Free energy of a spin-1 Heisenberg cluster of seven sites

Quantum spins a, b, c, d, e, f, g of size 1 have H = ΣJ S·S′ = a·b + a·e + b·e + c·e + c·f + c·g + d·e + d·f. With ħ and Boltzmann's constant 1, bound F = −T ln Z at T = 2.

Bounds are rounded outwards (lower ones down, upper ones up), and the gaps between them come from the printed numbers.

There are 3⁷ = 2187 states. With X = S(S + 1) = 2, the means mₙ of Hⁿ over them are m₁ = 0, m₂ = ΣJ²XX′/3 = (8×2²)/3 = 32/3 and, with one triangle, abe, m₃ = (2/3)ΣΠ(JX) − ΣJ³XX′/6 = (2/3)(8) − 32/6 = 0. Exact integer traces give the next ones as 2752/9, −1760/27, 12832, −666512/81.

Adding angular momenta, (a·b + a·e + b·e) ≥ −3, c·(e + f + g) ≥ −4 and d·(e + f) ≥ −3, so H ≥ −10. Parallel spins give the ceiling 8.

Z/2187 is the mean over the spectrum of φ(x) = exp(−(1/2)x), whose derivatives alternate in sign. A Gauss, Radau or Lobatto rule replaces the spectrum by a few weighted nodes with the same first K moments. It fixes none, one or both of those two ends as nodes, and the others are the roots of an orthogonal polynomial. By Hermite's remainder it overestimates Z if it has a node at −10, and otherwise underestimates it.
K = 2: Radau gives (8/83) φ(−10) + (75/83) φ(16/15) ≈ 14.305 + 0.530, so F ≥ −20.775.
   Radau gives (6/7) φ(−4/3) + (1/7) φ(8) ≈ 1.669 + 0.003, so F ≤ −16.408.
K = 3: Lobatto gives (80/1701) φ(−10) + 0.8611 φ(−4/13) + (67/729) φ(8) ≈ 6.980 + 1.004 + 0.002, so F ≥ −19.536.
   Gauss, from the roots of 3x² − 32, gives 0.5000 φ(−4√6/3) + 0.5000 φ(4√6/3) ≈ 2.560 + 0.098, so F ≤ −17.335.
K = 4: Radau, from the roots of 201x² − 405x − 1712, gives 0.01925 φ(−10) + 0.6192 φ(−2.080) + 0.3615 φ(4.095) ≈ 2.857 + 1.752 + 0.047, so F ≥ −18.457.
   Radau, from the roots of 30x² + 81x − 212, gives 0.322560 φ(−4.33147) + 0.631600 φ(1.63147) + (27/589) φ(8) ≈ 2.81305 + 0.27937 + 0.00084, so F ≤ −17.639.
K = 5: Lobatto, from the roots of 5934x² + 4145x − 45588, gives 0.01069 φ(−10) + 0.44695 φ(−3.1429) + 0.5089 φ(2.444) + 0.03347 φ(8) ≈ 1.587 + 2.151 + 0.150 + 0.001, so F ≥ −18.097.
   Gauss, from the roots of 486x³ + 165x² − 13932x − 1760, gives 0.1749 φ(−5.464) + 0.6280 φ(−0.1262) + 0.1971 φ(5.251) ≈ 2.687 + 0.669 + 0.014, so F ≤ −17.810.
K = 6: Radau, from the roots of x³ − 2.4155x² − 23.115x + 19.844, gives 0.005978 φ(−10) + 0.28596 φ(−4.2046) + 0.5706 φ(0.8127) + 0.1375 φ(5.807) ≈ 0.8872 + 2.3406 + 0.3801 + 0.0075, so F ≥ −17.951.
   Radau, from the roots of x³ + 4.0745x² − 18.582x − 30.016, gives 0.10213 φ(−6.2738) + 0.54030 φ(−1.3485) + 0.33494 φ(3.548) + 0.022633 φ(8) ≈ 2.352 + 1.060 + 0.057 + 0.0004, so F ≤ −17.868.

Twenty traces took 4 s. Gaps are relative to −T ln 2187 − F, which is 2.52 at the last row's midpoint, and K = 11 is skipped.
K | F ≥ | F ≤ | gap
6 | −17.951 | −17.868 | 3.3%
7 | −17.911 | −17.888 | 0.91%
8 | −17.8999 | −17.8947 | 0.21%
9 | −17.8973 | −17.8961 | 0.048%
10 | −17.89671 | −17.89648 | 0.0091%
12 | −17.8965701 | −17.8965637 | 0.00025%
13 | −17.89656659 | −17.89656565 | 3.7×10⁻⁵%
For the lower bound at K = 6, the bond-by-bond floor −16 gives −18.163, and the floor −9.24 from a certified diagonalization gives −17.936.

The susceptibility has χT = tr M²e^(−H/T)/Z, with M = ΣSᶻ. The same rules bound that trace, on the spectrum weighted by M², and it is divided by the opposite bound on Z. The mean of M² over all states is ΣX/3 = 14/3, that of M²H is (2/9)ΣJXX′ = 64/9, and higher powers of H give 1664/27, 6112/27, 163456/81, 2401088/243. With K = 12:
T | F ≥ | F ≤ | χT ≥ | χT ≤
8 | −62.187 | −62.186 | 3.869 | 3.870
4 | −32.074 | −32.073 | 3.240 | 3.241
2 | −17.897 | −17.896 | 2.363 | 2.364
1 | −12.060 | −12.055 | 1.43 | 1.46
1/2 | −10.23 | −10.05 | 0.52 | 1.37